Lehmann's bounds on four ¹Σ⁺ and two ³Σ⁺ levels of BH₃⁶⁺ (line with spacings R, 3R/2 and R, R = 1.25 bohr)

Two electrons move in the continuum around fixed nuclei: H(1), B, H(2) and H(3) lie on a line in that order, with spacings R, 3R/2 and R, where R = 1.25. In atomic units Ĥ = h₁ + h₂ + 1/r₁₂, with h = −∇²/2 − 1/r_H(1) − 5/r_B − 1/r_H(2) − 1/r_H(3). Energies omit the nuclear repulsion, 1/1.25 + 5/1.25 + 5/1.875 + 1/3.125 + 5/3.125 + 1/4.375 ≈ 9.615. The point group is C∞v, of whose rotations about the z axis only multiples of 45° are used to sort the states. In each of the sectors ¹Σ⁺ (totally symmetric) and ³Σ⁺, the levels are E₀ ≤ E₁ ≤ …, with each multiplet counted once. Enclose the lowest few together.

Energy bounds are rounded outwards (lower ones and ρ down, upper ones up), and certified gaps are rounded up. Heights above E₀ and their percentages come from the printed bounds.

The states of h below −1.44 are counted by the eigenvalues above 1 of its Birman–Schwinger kernel. Expanding that in 2024 Sturmians, with a bound on the rest, shows that eigenvalue number 32 is at most 0.991, so there are only 31: 11×σ + 6×π + 3×δ + φ. Gaussian orbitals |i⟩ approximate those, and 7×σ + 3×π + δ more allow for correlation. Bounds on their residuals prove h ≥ Σ eᵢ|i⟩⟨i| − 1.44(1 − P), where P projects on all 46. These are the main ones used below, with their radius about the centre of charge, their mean inverse distance from each kind of centre (which shows where they sit) and their e:

orbital | √⟨r²⟩ | ⟨1/r_H(1)⟩ | ⟨1/r_B⟩ | ⟨1/r_H(2)⟩ | ⟨1/r_H(3)⟩ | e
1σ | 0.584 | 0.80 | 5.01 | 0.53 | 0.32 | −14.169
2σ | 1.37 | 1.30 | 1.23 | 0.49 | 0.29 | −5.084
3σ | 1.21 | 0.60 | 1.21 | 0.79 | 0.40 | −4.782
4σ | 1.9 | 0.40 | 0.67 | 1.25 | 0.82 | −3.559
5σ | 2.0 | 0.97 | 0.74 | 0.47 | 0.39 | −2.913
6σ | 2.6 | 0.61 | 0.64 | 0.43 | 0.42 | −2.534

Without repulsion a configuration has its bare energy, the sum of its e. A state with an electron outside P is only known to lie above −14.169 − 1.44 = −15.609, a ceiling on every bound from these orbitals. Bazley's projection restores part of the repulsion: by Cauchy–Schwarz, 1/r₁₂ is at least the operator that is (Q r₁₂ Q)⁻¹ on a set Q of configurations and 0 elsewhere, so that replacement lowers every level.

Alone in Q, a configuration is lifted by 1/⟨r₁₂⟩, which is less than its true ⟨1/r₁₂⟩, while the others stay at their bare energies. The lowest few are:

sector | configuration | bare | ⟨r₁₂⟩ | bare + 1/⟨r₁₂⟩ | ⟨1/r₁₂⟩
¹Σ⁺ | (1σ)² | −14.169 − 14.169 = −28.338 | 0.4371 | −26.05 | 3.13
¹Σ⁺ | 1σ 2σ | −14.169 − 5.084 = −19.253 | 1.044 | −18.30 | 1.26
¹Σ⁺ | 1σ 3σ | −14.169 − 4.782 = −18.951 | 1.250 | −18.15 | 1.13
¹Σ⁺ | 1σ 4σ | −14.169 − 3.559 = −17.728 | 2.065 | −17.24 | 0.657
¹Σ⁺ | 1σ 5σ | −14.169 − 2.913 = −17.082 | 1.792 | −16.52 | 0.750
³Σ⁺ | 1σ 2σ | −14.169 − 5.084 = −19.253 | 1.093 | −18.34 | 1.09
³Σ⁺ | 1σ 3σ | −14.169 − 4.782 = −18.951 | 1.269 | −18.16 | 0.934
³Σ⁺ | 1σ 4σ | −14.169 − 3.559 = −17.728 | 2.073 | −17.25 | 0.604
³Σ⁺ | 1σ 5σ | −14.169 − 2.913 = −17.082 | 1.801 | −16.53 | 0.707
³Σ⁺ | 1σ 6σ | −14.169 − 2.534 = −16.703 | 2.331 | −16.27 | 0.564

That projection supplies a ρ ≤ Eₙ. Take the lowest n Ritz functions ψ of K correlated Gaussians, with upper bounds λ and residuals r = (Ĥ − λ)ψ. If their matrix of (Ĥ − x)(Ĥ − ρ) has k negative eigenvalues, then at least k levels lie between x and ρ, so Eₙ₋ₖ > x. That is Lehmann's bound. Even with half its kinetic energy, h is certified to stay above −30. So with T the electrons' kinetic energy and any s > 0, Ĥ + c ≥ (T + s)/2 for c = 60 + s/2. Dividing the product by Ĥ + c gives a weighted bound, in which (ρ + c)μ takes the place of ‖r‖² when x is near λ, for a certified μ ≥ 2⟨r|(T + s)⁻¹|r⟩. For comparison, "one by one" estimates the gap from applying that to single functions from the top down, each taking as its ρ the better of the result for the level above and Bazley's bound on it.

¹Σ⁺ has 18·19/2 (σ⊗σ) + 9·10/2 (π⊗π) + 4·5/2 (δ⊗δ) + 1·2/2 (φ⊗φ) = 227 configurations. With Q made from the lowest orbitals:

orbitals | size of Q | E₀ ≥ | E₁ ≥ | E₂ ≥ | E₃ ≥ | E₄ ≥
1 | 1 | −26.051 | −19.253 | −18.951 | −17.728 | −17.082
2 | 3 | −26.040 | −18.951 | −18.288 | −17.728 | −17.082
3 | 6 | −25.987 | −18.288 | −18.120 | −17.728 | −17.082
5 | 7 | −25.983 | −18.287 | −18.115 | −17.728 | −17.082
7 | 16 | −25.970 | −18.263 | −18.095 | −17.183 | −16.703
12 | 25 | −25.961 | −18.233 | −18.088 | −17.179 | −16.515
18 | 47 | −25.945 | −18.231 | −18.070 | −17.149 | −16.483
31 | 94 | −25.937 | −18.221 | −18.065 | −17.149 | −16.465
37 | 155 | −25.872 | −18.183 | −18.030 | −17.123 | −16.444
46 | 227 | −25.566 | −18.139 | −17.971 | −17.089 | −16.431

Take n = 4, ρ = −16.431, s = 20 and c = 70. In brackets is each Ritz value's gap to its weighted lower bound, with both rounded outwards:

K | λ₀ | λ₁ | λ₂ | λ₃ | seconds
8 | −24.868 (39.221) | −17.540 (25.493) | −17.411 (22.275) | −16.534 (13.608) | 0.2
16 | −25.291 (7.402) | −17.899 (8.282) | −17.784 (8.190) | −16.876 (5.122) | 0.4
32 | −25.325 (0.206) | −18.057 (3.919) | −17.896 (2.117) | −17.006 (2.177) | 1.0
64 | −25.337 (0.029) | −18.090 (0.344) | −17.919 (0.285) | −17.041 (0.987) | 2.9
128 | −25.3389 (0.0034) | −18.095 (0.027) | −17.922 (0.028) | −17.047 (0.115) | 9.4
256 | −25.33910 (0.00027) | −18.0959 (0.0033) | −17.9227 (0.0034) | −17.047 (0.018) | 36

At K = 256, the certified gaps compare with the estimates from the matrix's diagonal alone:

level | ‖r‖²/(ρ − λ) | unweighted gap | μ(ρ + c)/(ρ − λ) | weighted gap | one by one
E₀ | 7.21/8.90810 ≈ 0.81 | 1.5 | 4.21×10⁻⁵·53.569/8.90810 ≈ 0.00025 | 0.00027 | 0.00030
E₁ | 6.28/1.6649 ≈ 3.8 | 8.0 | 0.000102·53.569/1.6649 ≈ 0.0033 | 0.0033 | 0.032
E₂ | 5.54/1.4917 ≈ 3.7 | 4.1 | 9.05×10⁻⁵·53.569/1.4917 ≈ 0.0032 | 0.0034 | 0.0056
E₃ | 5.86/0.616 ≈ 9.5 | 4.5 | 0.000197·53.569/0.616 ≈ 0.017 | 0.018 | 0.017

Unweighted, λ − ‖r‖²/(ρ − λ) is lower for the top function (about −26.55) than for the first (−26.15), and counting down from ρ gives the lowest bound to E₀.

level | leading configurations (uncertified) | best enclosure | height above E₀
E₀ | (1σ)² 98% | [−25.33937, −25.33910] | —
E₁ | 1σ 2σ 91% | [−18.0992, −18.0959] | [7.23990, 7.24347] (±0.025%)
E₂ | 1σ 3σ 87%, 1σ 4σ 5% | [−17.9261, −17.9227] | [7.41300, 7.41667] (±0.025%)
E₃ | 1σ 4σ 87%, 1σ 3σ 5% | [−17.065, −17.047] | [8.27410, 8.29237] (±0.11%)

³Σ⁺ has 18·17/2 (σ⊗σ) + 9·8/2 (π⊗π) + 4·3/2 (δ⊗δ) = 195 configurations. With Q made from the lowest orbitals:

orbitals | size of Q | E₀ ≥ | E₁ ≥ | E₂ ≥
2 | 1 | −18.951 | −18.338 | −17.728
3 | 3 | −18.333 | −18.163 | −17.728
7 | 10 | −18.314 | −18.145 | −17.200
12 | 16 | −18.291 | −18.140 | −17.196
18 | 34 | −18.289 | −18.127 | −17.172
31 | 73 | −18.281 | −18.123 | −17.171
37 | 129 | −18.255 | −18.102 | −17.152
46 | 195 | −18.227 | −18.081 | −17.137

Take n = 2, ρ = −17.137, s = 20 and c = 70. In brackets is each Ritz value's gap to its weighted lower bound, with both rounded outwards:

K | λ₀ | λ₁ | seconds
8 | −18.026 (12.074) | −17.884 (7.001) | 0.2
16 | −18.154 (4.248) | −18.004 (3.325) | 0.4
32 | −18.189 (0.906) | −18.048 (0.800) | 1
64 | −18.197 (0.091) | −18.054 (0.119) | 2.9
128 | −18.198 (0.011) | −18.055 (0.012) | 9.2
256 | −18.1984 (0.0019) | −18.0560 (0.0018) | 32

At K = 256, the certified gaps compare with the estimates from the matrix's diagonal alone:

level | ‖r‖²/(ρ − λ) | unweighted gap | μ(ρ + c)/(ρ − λ) | weighted gap | one by one
E₀ | 3.13/1.0614 ≈ 2.9 | 4.0 | 3.46×10⁻⁵·52.863/1.0614 ≈ 0.0017 | 0.0019 | 0.013
E₁ | 3.73/0.9190 ≈ 4.1 | 3.1 | 2.96×10⁻⁵·52.863/0.9190 ≈ 0.0017 | 0.0018 | 0.0017

Unweighted, λ − ‖r‖²/(ρ − λ) is lower for the top function (about −22.16) than for the first (−21.10), and counting down from ρ gives the lowest bound to E₀.

level | leading configurations (uncertified) | best enclosure | height above E₀
E₀ | 1σ 2σ 97% | [−18.2003, −18.1984] | —
E₁ | 1σ 3σ 96% | [−18.0578, −18.0560] | [0.1406, 0.1443] (±1.3%)